Ground state of 19 particles with the Coulomb repulsion 1/r in a 2D harmonic trap

19 identical classical particles move in 2 dimensions, each with the energy U = ρ²/2 at distance ρ from the centre. Each of the 171 pairs adds v = 1/r, with r the straight-line distance. Enclose the lowest energy E₀ over all configurations.

Bounds are rounded outwards (lower ones down, upper ones up). Gaps come from the printed bounds, and shares of the gap are rounded so that they add up.

The tangent in r² at r = 2.67 gives v ≥ 0.56179 − 0.026269r² (rounded outwards). As Σ_pairs r² ≤ 19 Σρ², each particle is left with U − 0.499111ρ² ≥ 0, and E₀ ≥ 96.0. A regular 19-gon at ρ = 2.1 has the distances 0.691, 1.364, 1.999, 2.58, 3.09, 3.516, 3.846, 4.071, 4.186. Unrounded, they give v = 1.447, 0.7333, 0.5003, 0.3876, 0.3236, 0.2844, 0.2600, 0.2456, 0.2389, with U = 2.205, so E₀ ≤ 125.9.

The best of 600 numerical descents (6 mirror lines), with its particles grouped by ρ, and with distances and energies from the unrounded positions:
particles | ρ | azimuths φ (°) | nearest r | ΣU | Σv within
1 | 0 | – | 1.213 | 0 | 0
6 | 1.213 | 30 90 150 210 270 330 | 1.213 | 4.413 | 9.040
12 | 2.29 to 2.46 | 0 30 60 90 120 150 180 210 240 270 300 330 | 1.242 | 33.951 | 25.080
Pairs between rows add 4.947 (1 with 2), 5.055 (1 with 3), 32.606 (2 with 3). The total, verified and rounded up, gives E₀ ≤ 115.092.

Let K(x, x′) = Σ_m K_m(ρ, ρ′) cos m(φ − φ′). If each K_m is a positive semidefinite form in a few functions of ρ, then Σ_ij K, with i = j included, is a sum of squares. Subtracting it and sharing the one-body terms among the pairs gives E₀ ≥ 171 min [v − 2K(x, x′) + W(x) + W(x′)] with W = [U − K(x, x)]/18. With functions adapted to the trial configuration above, a semidefinite program picks K at sampled positions, and the minimum is then bounded rigorously on small cells, and far out by the growth of U. Its dual, the relaxed optimum, is a pair distribution that no configuration need have. The table gives its (uncertified) particle count and mean ρ in zones cut midway between the rows above. Gaps are relative to 19a|v′(a)| = 15.3, with a = 1.24 the median nearest distance.
functions for m = 0, 1, … | relaxed optimum | lower bound | gap | seconds
3 2 1 1 | 0.04 at 0.23, 6.71 at 1.15, 12.25 at 2.17 | 108.61 | 42% | 4.0
4 3 2 2 1 1 | 0.9 at 0.14, 3.41 at 0.98, 14.69 at 2.15 | 112.90 | 14% | 4.1
5 4 3 3 3 2 2 1 1 1 | 0.48 at 0.49, 6.31 at 1.12, 12.21 at 2.34 | 114.704 | 2.5% | 5.5
7 6 5 5 4 4 3 3 3 2 2 1 1 1 1 | 1.03 at 0.05, 6.52 at 1.26, 11.45 at 2.41 | 115.048 | 0.29% | 8.7
10 8 7 7 7 6 6 5 5 4 4 3 3 3 2 2 2 1 1 1 | 1 at ≈0, 6.47 at 1.25, 11.53 at 2.4 | 115.059 | 0.22% | 19

A harmonic costs nothing on a thin ring where its own sum vanishes. On the trial's largest row, the unrounded angles give Σ_ij cos m(φ − φ′) = 0, 0, 0, 0, 0, 0, 0, 0, 0, 0, 0, 144, 0, 0 for m = 1 to 14. Of the best kernel's gap of 0.033 (with shares from unrounded values), 30% is the trial's Σ_ij K, led by m = 0 (25%) and m = 6 (4%). Passing from sampled positions to whole cells loses 48%, and the rest is pairs above the minimum.

The number n of particles with ρ < 1.75 is 7 in the trial and 7.47 in the best kernel's relaxed optimum. Once n is fixed, pairs with two, one or no particles there can have separate minima. For n = 7 a new kernel gives 21 × 0.66529 + 84 × 0.673023 + 66 × 0.675385 ≥ 115.080. One more kernel is made for n = 0 to 6 together and one for n = 8 to 19 together (50 s in all), and each n takes the best bound from any kernel, the earlier ones included:
n | E, at least
0 to 4 | 115.333
5 | 115.253
6 | 115.167
7 | 115.080
8 | 115.078
9 | 115.151
10 to 19 | 115.224
Bounds above 115.092 rule out all but n = 7 and 8 for a ground state. In all, 115.078 ≤ E₀ ≤ 115.092, a gap of 0.092% against the tangent's 125%.